A sum of squares for a Heisenberg magnet on an infinite chain of linked triangles

Site i has spin sᵢ and spin vector Sᵢ (ħ = 1). H is the sum of h over all shifts of the site numbers by multiples of 3. Enclose the ground-state energy per cell, e₀, for
  (a) h = 2S₁·S₂ + S₁·S₃ + S₂·S₃ − S₃·S₄, with all spins 1/2
  (b) h = S₁·S₂ + S₁·S₃ + S₂·S₃ + S₃·S₄, with all spins 1/2
  (c) h = 5S₁·S₂ + 5S₁·S₃ + 4S₂·S₃ + 2S₃·S₄, with all spins 1/2

Bounds are rounded outwards (lower ones down, upper ones up). Percentages come from the rounded numbers as printed.

(a) The aim is to write the energy as a constant plus squares A†A, whose means cannot be negative. Write [i j] for 4Sᵢ·Sⱼ. For spins ½, [i j]² = 3 − 2[i j] and [i j][j k] + [j k][i j] = 2[i k]. H is unchanged by shifts. Average the ground state over them, and write ≃ between operators that then have equal means. Let K = 4h = 2[1 2] + [1 3] + [2 3] − [3 4], and take
  A₁ = 7[3 4] + 4[3 5] − [4 6]
    A₁² = 198 − 98[3 4] + 56[4 5] − 14[3 6] − 32[3 5] − 8[3 5][4 6] − 2[4 6] ≃ 198 − 98[3 4] + 56[1 2] − 14[3 6] − 32[3 5] − 8[3 5][4 6] − 2[1 3]
  A₂ = 9 + [3 5] + 3[4 5] + 2[4 6] + 3[5 6]
    A₂² = 150 + 16[3 5] + 48[4 5] + 46[4 6] + 48[5 6] + 6[3 4] + 4[3 5][4 6] + 6[3 6] ≃ 150 + 16[3 5] + 48[1 2] + 46[1 3] + 48[2 3] + 6[3 4] + 4[3 5][4 6] + 6[3 6]
Let W = A₁² + 2A₂², and compare it with the energy term by term:
operator | coefficient in W | in 90K
[1 2] | 56 + 2·48 = 152 | 180
[1 3] | −2 + 2·46 = 90 | 90
[2 3] | 2·48 = 96 | 90
[3 4] | −98 + 2·6 = −86 | −90
[3 6] | −14 + 2·6 = −2 | 0
[3 5] | −32 + 2·16 = 0 | 0
[3 5][4 6] | −8 + 2·4 = 0 | 0
1 | 198 + 2·150 = 498 | 0
So 90K ≃ W − 498 + 28[1 2] − 6[2 3] − 4[3 4] + 2[3 6]. As ⟨W⟩ ≥ 0 and each bracket is −3 or 1, 4e₀ ≥ (−498 − 84 − 6 − 4 − 6)/90 = −299/45 ≥ −6.6445.

For an upper bound, take the state, repeated every three sites, with
  the singlet S₁·S₂ = −3/4
  S₃ᶻ = 1/2
A bond between separate factors of the state gives ⟨Sᵢᶻ⟩⟨Sⱼᶻ⟩. This gives ⟨h⟩ = 2·(−3/4) = −3/2 = −1.5.

Hence −1.6612 ≤ e₀ ≤ −1.5, a gap of 11% of the trial energy's depth below the spectrum's mean (at 0). A ring of 12 sites gives −1.602 (uncertified).

(b) Average as before. Let K = 4h = [1 2] + [1 3] + [2 3] + [3 4], and take
  A₁ = 7 + 2[3 4] + [3 5] + 2[4 5] + [4 6]
    A₁² = 79 + 24[3 4] + 20[3 5] + 24[4 5] + 12[4 6] + 4[3 6] + 2[3 5][4 6] + 4[5 6] ≃ 79 + 24[3 4] + 20[3 5] + 24[1 2] + 12[1 3] + 4[3 6] + 2[3 5][4 6] + 4[2 3]
  A₂ = 10 + 2[1 3] + [1 4] + 3[2 3] + [2 4] + 3[3 4]
    A₂² = 172 + 38[1 3] + 30[1 4] + 48[2 3] + 36[2 4] + 52[3 4] + 14[1 2] + 4[1 3][2 4] + 6[1 4][2 3]
  A₃ = 6 − 4[3 5] + [4 6] + 2[5 6]
    A₃² = 99 − 80[3 5] + 10[4 6] + 16[5 6] − 8[3 5][4 6] − 16[3 6] + 4[4 5] ≃ 99 − 80[3 5] + 10[1 3] + 16[2 3] − 8[3 5][4 6] − 16[3 6] + 4[1 2]
  A₄ = 10 + 2[1 2] + 2[1 3] − 2[1 4] + 3[2 3] − 2[2 4]
    A₄² = 175 + 52[1 2] + 44[1 3] − 56[1 4] + 50[2 3] − 56[2 4] − 20[3 4] − 8[1 3][2 4] − 12[1 4][2 3]
Let W = 4A₁² + 2A₂² + A₃² + A₄²:
operator | in W | in 180K
[1 2] | 4·24 + 2·14 + 4 + 52 = 180 | 180
[1 3] | 4·12 + 2·38 + 10 + 44 = 178 | 180
[2 3] | 4·4 + 2·48 + 16 + 50 = 178 | 180
[3 4] | 4·24 + 2·52 − 20 = 180 | 180
[3 5] | 4·20 − 80 = 0 | 0
[3 6] | 4·4 − 16 = 0 | 0
[3 5][4 6] | 4·2 − 8 = 0 | 0
[1 4] | 2·30 − 56 = 4 | 0
[2 4] | 2·36 − 56 = 16 | 0
[1 3][2 4] | 2·4 − 8 = 0 | 0
[1 4][2 3] | 2·6 − 12 = 0 | 0
1 | 4·79 + 2·172 + 99 + 175 = 934 | 0
So 180K ≃ W − 934 + 2[1 3] + 2[2 3] − 4[1 4] − 16[2 4]. Thus 4e₀ ≥ (−934 − 6 − 6 − 4 − 16)/180 = −161/30 ≥ −5.3667.

For an upper bound, take the state, repeated every six sites, with
  the singlets S₁·S₂ = S₃·S₄ = S₅·S₆ = −3/4
Two cells give e₀ ≤ [−3/4 − 3/4 − 3/4]/2 = −9/8 = −1.125.

Hence −1.3417 ≤ e₀ ≤ −1.125, a gap of 19% of the trial energy's depth below the spectrum's mean (at 0). A ring of 12 sites gives −1.220.

(c) Average as before. Let K = 4h = 5[1 2] + 5[1 3] + 4[2 3] + 2[3 4], and take
  A₁ = [3 4] + [3 5] + [3 6] − [5 6]
    A₁² = 12 − 2[3 4] + 2[4 5] + 2[4 6] − 2[3 4][5 6] − 4[3 5] − 4[3 6] ≃ 12 − 2[3 4] + 2[1 2] + 2[1 3] − 2[3 4][5 6] − 4[3 5] − 4[3 6]
  A₂ = 7 + [3 4] + 2[4 5] + 2[4 6] + [5 6]
    A₂² = 79 + 12[3 4] + 24[4 5] + 24[4 6] + 20[5 6] + 4[3 5] + 4[3 6] + 2[3 4][5 6] ≃ 79 + 12[3 4] + 24[1 2] + 24[1 3] + 20[2 3] + 4[3 5] + 4[3 6] + 2[3 4][5 6]
Let W = 7A₁² + 7A₂²:
operator | in W | in 36K
[1 2] | 7·2 + 7·24 = 182 | 180
[1 3] | 7·2 + 7·24 = 182 | 180
[2 3] | 7·20 = 140 | 144
[3 4] | 7·(−2) + 7·12 = 70 | 72
[3 4][5 6] | 7·(−2) + 7·2 = 0 | 0
[3 5] | 7·(−4) + 7·4 = 0 | 0
[3 6] | 7·(−4) + 7·4 = 0 | 0
1 | 7·12 + 7·79 = 637 | 0
So 36K ≃ W − 637 − 2[1 2] − 2[1 3] + 4[2 3] + 2[3 4]. Thus 4e₀ ≥ (−637 − 2 − 2 − 12 − 6)/36 = −659/36 ≥ −18.3056.

For an upper bound, take the state, repeated every six sites, with
  the singlets S₂·S₃ = S₄·S₅ = S₆·S₇ = −3/4
Two cells give e₀ ≤ [4·(−3/4) + 5·(−3/4) + 2·(−3/4)]/2 = −33/8 = −4.125.

Hence −4.5764 ≤ e₀ ≤ −4.125, a gap of 11% of the trial energy's depth below the spectrum's mean (at 0). A ring of 12 sites gives −4.258.